Contact forces on a line: energy bounds for AAABC with masses 3 : 4 : 6

Particles on a continuous line, at zero total momentum, have H = Σpᵢ²/2mᵢ − Σgᵢⱼ δ(xᵢ − xⱼ), with ħ = 1, masses m_A = 3, m_B = 4 and m_C = 6, and couplings g_AA = 1, g_AB = 3, g_AC = 1 and g_BC = 1. Like particles are bosons. Bound the bottom E of the spectrum of AAABC, and test its stability.

Bounds given as decimals are rounded outwards (lower ones down, upper ones up), and decimal values of ε down. Percentages come from the printed numbers.

Pairs. If the kinetic energy is shared out as Σaᵢⱼpᵢⱼ², with pᵢⱼ conjugate to xᵢ − xⱼ, each attractive pair contributes at least −g²/4a. With μ the reduced mass, the naive a = 1/(8μ) drops the pairs' overall motion, and Hall and Post's a = (mᵢ + mⱼ)/(2μΣm) does not. Their optimized version also mixes spectators' momenta into each pᵢⱼ (particles are numbered alphabetically). Percentages are gaps to the best upper bound, relative to its size.
The attractive pairs AA, AB, AC and BC get a = (1/12, 7/96, 1/16, 5/96) and E ≥ 3 × (−3) + 3 × (−216/7) + 3 × (−4) − 24/5 = −4143/35 (140%), or a = (2/19, 49/456, 9/76, 25/228) and E ≥ 3 × (−19/8) + 3 × (−1026/49) + 3 × (−19/9) − 57/25 ≥ −78.56 (60%). With p₁₂ = (p₁ − p₂)/2, p₁₄ = (p₁ − p₄)/2 − (3/16)(p₂ + p₃) − (1/8)p₅, p₁₅ = (p₁ − p₅)/2 − (1/42)(p₂ + p₃) + (1/42)p₄ and p₄₅ = (p₄ − p₅)/2 + (5/34)(p₁ + p₂ + p₃), the shares can be a = (0.073925, 0.19171, 0.075110, 0.065629), rounded down, and E ≥ −59.15 (20%).

Orderings. Cut space into the orderings of the particles, and split each contact's g into shares y and y′ for the two orderings that meet there. In one ordering, give the particles numbers u that step up by y from left to right. Completing the squares |∂ᵢΨ + 2mᵢuᵢΨ|², with Σmu shifted to 0, absorbs those shares and leaves the energy ε = −2[Σmu² − (Σmu)²/Σm], so E ≥ min ε. One choice is y = g/2. Another is Barta's, 2mᵢuᵢ = −∂ᵢ ln ψ for ψ = exp(−Σκᵢⱼ|xᵢ − xⱼ|) with κ = μg, and then ε is ψ's local energy. Mirror images are counted together.
Here κ = 3/2 (AA), 36/7 (AB), 2 (AC) and 12/5 (BC).
ordering | ε for y = g/2 | 2mu from ψ | its ε
AAABC | −1032/19 | −71/7, −50/7, −29/7, 456/35, 42/5 | −55.61
AAACB | −339/19 | −71/7, −50/7, −29/7, 18/5, 624/35 | −69.33
AABAC | −1809/19 | −71/7, −50/7, 96/35, 43/7, 42/5 | −38.76
AABCA | −843/19 | −71/7, −50/7, 96/35, 22/5, 71/7 | −45.35
AACAB | −729/19 | −71/7, −50/7, −2/5, −1/7, 624/35 | −65.40
AACBA | −612/19 | −71/7, −50/7, −2/5, 264/35, 71/7 | −49.93
ABAAC | −1512/19 | −71/7, −264/35, 22/7, 43/7, 42/5 | −38.08
ABACA | −1377/19 | −71/7, −264/35, 22/7, 22/5, 71/7 | −44.67
ACAAB | −783/19 | −71/7, −22/5, −22/7, −1/7, 624/35 | −60.15
BAAAC | −885/19 | −624/35, 1/7, 22/7, 43/7, 42/5 | −2624/49
Halving is limited by AABAC, where u = (0, 1/2, 2, 7/2, 4) and E ≥ −2[299/2 − 44²/19] = −1809/19 (93%). Barta's choice is limited by AAACB, and gives E ≥ −69.33 (41%).

Best shares. Maximizing min ε, with y + y′ ≥ g at each contact, is a convex problem, whose solution is rounded here. The last column compares its multipliers with the orderings' probabilities in the best one-term trial state, each rounded so that they add up to 1.
ordering | y | ε | probability
AAABC | 0.5, 0.5, 1.97, −0.46 | −49.62 | 0.100 / 0.100
AAACB | 0.5, 0.5, 0.877, 1.46 | −49.67 | 0.071 / 0.059
AABAC | 0.5, 1.475, 1.03, −0.241 | −49.63 | 0.115 / 0.132
AABCA | 0.5, 1.574, 0.172, 1.241 | −49.63 | 0.124 / 0.131
AACAB | 0.5, 0.95, 0.123, 1.866 | −49.64 | 0.083 / 0.068
AACBA | 0.5, 1.057, 0.828, 1.134 | −49.64 | 0.113 / 0.116
ABAAC | 1.009, 1.525, 0.5, −0.136 | −49.66 | 0.109 / 0.125
ABACA | 1.076, 1.426, −0.057, 1.136 | −49.66 | 0.120 / 0.123
ACAAB | 1.044, 0.05, 0.5, 1.924 | −49.62 | 0.087 / 0.073
BAAAC | 1.991, 0.5, 0.5, −0.044 | −49.64 | 0.078 / 0.073
So E ≥ −49.67, and with six decimals in y, E ≥ −49.64 (0.79%, 0.1 s).

Upper bounds. The state exp(−Σ c × gap between neighbours) is continuous if each rate c depends only on the two groups that the gap separates, and an ordering then has weight Π1/c, as does its mirror image.
Barta's ψ has c = 71/7 (A|AABC), 624/35 (B|AAAC), 42/5 (C|AAAB), 121/7 (AA|ABC), 619/35 (AB|AAC), 509/35 (AC|AAB) and 150/7 (BC|AAA), and the weighted mean of its unrounded ε gives E ≤ −48.72. Rates (10, 17, 9.9, 17, 18, 16, 21) give −49.02, and a sum of six such terms gives −49.25 (6.3 s).

Result. The same method bounds the fragments, whose energies are the break-up thresholds. For the whole cluster, −49.64 ≤ E ≤ −49.25. The thresholds obey E(AAAB) ≥ −35.99, E(AABC) ≥ −27.96, E(AAB) + E(AC) ≥ −20.49 and E(ABC) + E(AA) ≥ −12.75, and the rest are no lower than the last, so AAABC is stable by at least 13.